The 2sσ level of AlN¹⁹⁺ at R = 1 bohr

An electron in ℝ³ has H = −½Δ − 13/r_A − 7/r_B in atomic units, with A and B fixed 1 apart. In ξ = r_A+r_B and η = r_B−r_A, 2sσ has axial angular momentum m = 0, one node in ξ and no node in η. We enclose the 2sσ eigenvalue E.

Bounds are rounded outwards (lower ones down, upper ones up). Gaps and percentages come from the printed numbers, unless stated otherwise.

At R = 0 the level is the 2s state of charge 20, at −50. At large R, 2sσ becomes A's n = 2 parabolic state with n₁ = 1, n₂ = 0, at −169/8. The multipole series −169/8 − 7/R + 21/(13R²) − 42/(169R³) estimates −26.758, without proof.

With E = −2p², 2r_Ar_B(H−E) splits into
X = −∂(ξ²−1)∂ + p²(ξ²−1) − 20ξ on ξ > 1 and Y = −∂(1−η²)∂ + p²(1−η²) − 6η on |η| < 1.
Let α be X's second eigenvalue, and β Y's lowest. Both grow with p, and they cancel at the p of 2sσ. So any p and λ with α ≥ λ ≥ −β prove E ≥ −2p², and the reverse inequalities prove the reverse.

For a lower bound take p = 3.68 and λ = −1, and put ν = 20/2p = 125/46 and x = 7.36(ξ−1). Expand in Laguerre functions, f = e^(−x/2) Σ cₖLₖ(x). X is the diagonal 14.72(k+1/2) − ν(ν−1) − 20, plus D†D with D = x d/dx + x/2 − 79/46. D†D is a sum of squares that link neighbouring k. Dropping the squares that reach k ≥ 3 can only lower X + 1. It leaves a diagonal tail ≥ 27.8 and this form, exact in the proof and rounded here:
−16.31c₀² − 1.587c₁² + 13.13c₂² + (1.717c₀ + c₁)² + (0.7174c₁ + 2c₂)².
Gaussian elimination, here and below on the exact form, gives the pivots −13.4 (c₀), 0.149 (c₁), 3.28 (c₂). Each negative one counts an eigenvalue under λ, and with one negative pivot, α ≥ −1.

On series Σ (2l+1)uₗPₗ(η) of Legendre polynomials, Y − 1 has the form Σ [(2l+1)(l²+l−7)uₗ² + 6(l+1)(uₗ−uₗ₊₁)² + 13.5424(l+1)(l+2)(uₗ−uₗ₊₂)²/(2l+3)]. Dropping the squares that reach l ≥ 6 leaves a tail ≥ 35 and this symmetric 6×6 band matrix:
l | diagonal | to l+1 | to l+2 | pivot
0 | 8.028 | −6 | −9.028 | 8.03
1 | 19.25 | −12 | −16.25 | 14.8
2 | 57.24 | −18 | −23.22 | 23.3
3 | 123.3 | −24 | −30.09 | 41.4
4 | 194.2 | −30 | – | 76.7
5 | 313.1 | – | – | 217
With no negative pivot, β ≥ 1 and E ≥ −2(3.68)² ≥ −27.09.

For an upper bound keep every square, but set the coefficients with k ≥ 3 or l ≥ 6 to zero, which can only raise α and β. At p = 3.65, λ = −1.2 and ν = 200/73, X + 1.2 gives
−16.27c₀² − 1.666c₁² + 12.93c₂² + (1.740c₀ + c₁)² + (0.7397c₁ + 2c₂)² + (−0.2603c₂)²,
with pivots −13.2 (c₀), 0.109 (c₁), −3.00 (c₂), so α < −1.2. Y − 1.2 gives Σ [(2l+1)(l²+l−7.2)uₗ² + 6(l+1)(uₗ−uₗ₊₁)² + 13.3225(l+1)(l+2)(uₗ−uₗ₊₂)²/(2l+3)], which is about −0.062 at (u₀, u₁, u₂, u₃, u₄, u₅) = (12, 9, 5, 2, 1, 0). So β < 1.2 and E < −26.64.

Keeping N Laguerre and L Legendre terms, and tuning p, gives these bounds on E. The spreads are the distances between the two bounds on α, and on β, at the true p.
N | L | α spread | β spread | lower | upper | gap/(−E) | time
0 | 0 | – | – | −44.7 | none | – | 5 ms
3 | 2 | 0.0005 | 9 | −38.6 | −22.7 | 59% | 8 ms
3 | 4 | 0.0005 | 2 | −29.5 | −26.4 | 12% | 8 ms
3 | 6 | 0.0005 | 0.05 | −26.863 | −26.784 | 0.29% | 8 ms
3 | 8 | 0.0005 | 0.0004 | −26.7916 | −26.7902 | 0.0052% | 8 ms
4 | 10 | 5×10⁻⁶ | 1×10⁻⁶ | −26.7904256 | −26.7904163 | 3.5×10⁻⁵% | 8 ms
5 | 12 | 1×10⁻⁷ | 1×10⁻⁹ | −26.79041845 | −26.79041826 | 7.1×10⁻⁷% | 8 ms
The first row, with no squares, solves 6p + 10/p − 100/p² = 26. With long cuts but one whole group of squares omitted, the bound is −35.1 without p²(1−η²) (31% too low), −29.1 without D†D (8.6% too low) and −28.3 without 6(1−η) (5.6% too low). The estimate −26.758 was 0.12% too high.

Uncertified, the eigenfunctions of X and Y for 2sσ have ⟨ξ⟩ = 1.418, ⟨ξ²⟩ = 2.127, ⟨η⟩ = 0.859 and ⟨η²⟩ = 0.758. So ⟨1/r_A⟩ = 2(1.418 + 0.859)/(2.127 − 0.758) = 3.33, ⟨1/r_B⟩ = 2(1.418 − 0.859)/(2.127 − 0.758) = 0.817. Their unrounded values give ⟨−½Δ⟩ = 22.2 and, by the virial theorem, dE/dR = 4.6.

Stretching AlN¹⁹⁺ in 2sσ, cuts that reach a gap of 0.01% before rounding give:
R | p | N | L | E
0.5 | 2.0 | 4 | 6 | [−30.704, −30.701]
1 | 3.7 | 3 | 8 | [−26.792, −26.790]
1.5 | 5.3 | 3 | 9 | [−25.159, −25.157]
2.5 | 8.6 | 3 | 11 | [−23.686, −23.684]
4 | 13 | 3 | 14 | [−22.779, −22.778]
8 | 27 | 3 | 19 | [−21.977, −21.975]